One- and two-photon Jaynes–Cummings model: bounds on ⟨σz⟩

A doublet (σz = ±1, σ₊ = σ₋† = |↑⟩⟨↓|) couples to an untruncated oscillator a. In units of a's quantum,
H = a†a + 0.5σz + 0.2(a²σ₊ + a†²σ₋) + 1.5(aσ₊ + a†σ₋).
Enclose ⟨σz⟩ in the lowest of the states that H connects to |1,↓⟩ (one quantum).

Bounds are rounded outwards (lower ones down, upper ones up), and pivots are rounded down. Widths come from the printed numbers.

a²σ₊ annihilates |1,↓⟩, and aσ₊ and a†²σ₋ alternately generate |1,↓⟩, |0,↑⟩, |2,↓⟩, |1,↑⟩, |3,↓⟩, …. In this chain d(n) = ⟨n|H|n⟩ and β(n) = ⟨n−1|H|n⟩², counting sites from 0.
|j+1,↓⟩: d(2j) = (j+1) − 0.5 = j + 0.5, β(2j) = 0.04j(j+1).
|j,↑⟩: d(2j+1) = j + 0.5, β(2j+1) = 2.25(j+1).
Thus d = 0.5, 0.5, 1.5, 1.5, 2.5, 2.5, 3.5, 3.5, … and β = 0, 2.25, 0.08, 4.5, 0.24, 6.75, 0.48, 9, ….

The lowest state is a trial state for H + εσz, whose lowest level therefore obeys E(ε) ≤ E(0) + ε⟨σz⟩. So E(0) is needed from above, and E(±ε) from below. The state ψ = (192, −200, 82, −72, 23, −18, 5, −3) has Σψ² = 89659 and Σdψ² = 18432 + 20000 + 10086 + 7776 + 1322.5 + 810 + 87.5 + 31.5 = 58545.5, and the links subtract 2(38400√2.25 + 16400√0.08 + 5904√4.5 + 1656√0.24 + 414√6.75 + 90√0.48 + 15√9) ≥ 153514.2, so ⟨H⟩ ≤ (58545.5 − 153514.2)/89659 ≤ −1.0592. Its own value of σz, (−36864 + 40000 − 6724 + 5184 − 529 + 324 − 25 + 9)/89659 ≈ 0.0153, is no bound.

For ε = 0.05, d(2j) = j + 0.45 and d(2j+1) = j + 0.55. For any weight q > 0, a link can lower the energy by at most qψ(n)² + (β/q)ψ(n−1)², by a completed square. So H ≥ diag R, with R(n) = d(n) − q(n) − β(n+1)/q(n+1) and q(0) = 0. The weights q(2j) = 0.5(j+1) and q(2j+1) = 0.9(j+1) give, for n ≥ 1,
R(2j) = j + 0.45 − 0.5(j+1) − 2.5 = 0.5j − 2.55,
R(2j+1) = j + 0.55 − 0.9(j+1) − 0.08(j+1) = 0.02j − 0.43.
Beyond site 7, R(n) ≥ R(8) = −0.55 ≥ x = −1.0595, so there the pivots of H − x, eliminated inwards by p(n) = d(n) − x − β(n+1)/p(n+1), are at least q(n). From q(8) = 2.5, rounding down:
p(7): 4.6095 − 0.8/2.5 → 4.2895
p(6): 4.5095 − 9/4.2895 → 2.4113
p(5): 3.6095 − 0.48/2.4113 → 3.4104
p(4): 3.5095 − 6.75/3.4104 → 1.5302
p(3): 2.6095 − 0.24/1.5302 → 2.4526
p(2): 2.5095 − 4.5/2.4526 → 0.6747
p(1): 1.6095 − 0.08/0.6747 → 1.4909
p(0): 1.5095 − 2.25/1.4909 → 0.0003
All are positive, so E(0.05) ≥ −1.0595.

For ε = −0.05, d(2j) = j + 0.55 and d(2j+1) = j + 0.45. The same q gives R(2j) = 0.5j − 2.45 and R(2j+1) = 0.02j − 0.53. Beyond site 7, R(n) ≥ R(8) = −0.45 ≥ x = −1.0609, and from q(8) = 2.5:
p(7): 4.5109 − 0.8/2.5 → 4.1909
p(6): 4.6109 − 9/4.1909 → 2.4633
p(5): 3.5109 − 0.48/2.4633 → 3.316
p(4): 3.6109 − 6.75/3.316 → 1.5753
p(3): 2.5109 − 0.24/1.5753 → 2.3585
p(2): 2.6109 − 4.5/2.3585 → 0.7029
p(1): 1.5109 − 0.08/0.7029 → 1.397
p(0): 1.6109 − 2.25/1.397 → 0.0003
So E(−0.05) ≥ −1.0609.

Hence ⟨σz⟩ ≥ (−1.0595 + 1.0592)/0.05 = −0.006 and ⟨σz⟩ ≤ (−1.0592 + 1.0609)/0.05 = 0.034. With more digits in the energies:
last site kept | ε | lower | upper | width/range of σz
3 | ±0.1 | −5.49 | 3.49 | 4.5
3 | ±0.01 | −45.9 | 43.9 | 45
3 | ±0.001 | −450 | 448 | 449
7 | ±0.1 | −0.017 | 0.045 | 0.031
7 | ±0.01 | 0.007 | 0.021 | 0.0070
7 | ±0.001 | −0.026 | 0.054 | 0.040
13 | ±0.1 | −0.017 | 0.045 | 0.031
13 | ±0.01 | 0.0109 | 0.0171 | 0.0031
13 | ±0.001 | 0.01369 | 0.01431 | 3.1e-4

The curvature −E″(0) ≈ 0.61 adds about 0.61|ε| to the width at small ε, while errors in the energies are divided by |ε|. From the row with last site 13 and ε = ±0.001, 0.01369 ≤ ⟨σz⟩ ≤ 0.01431.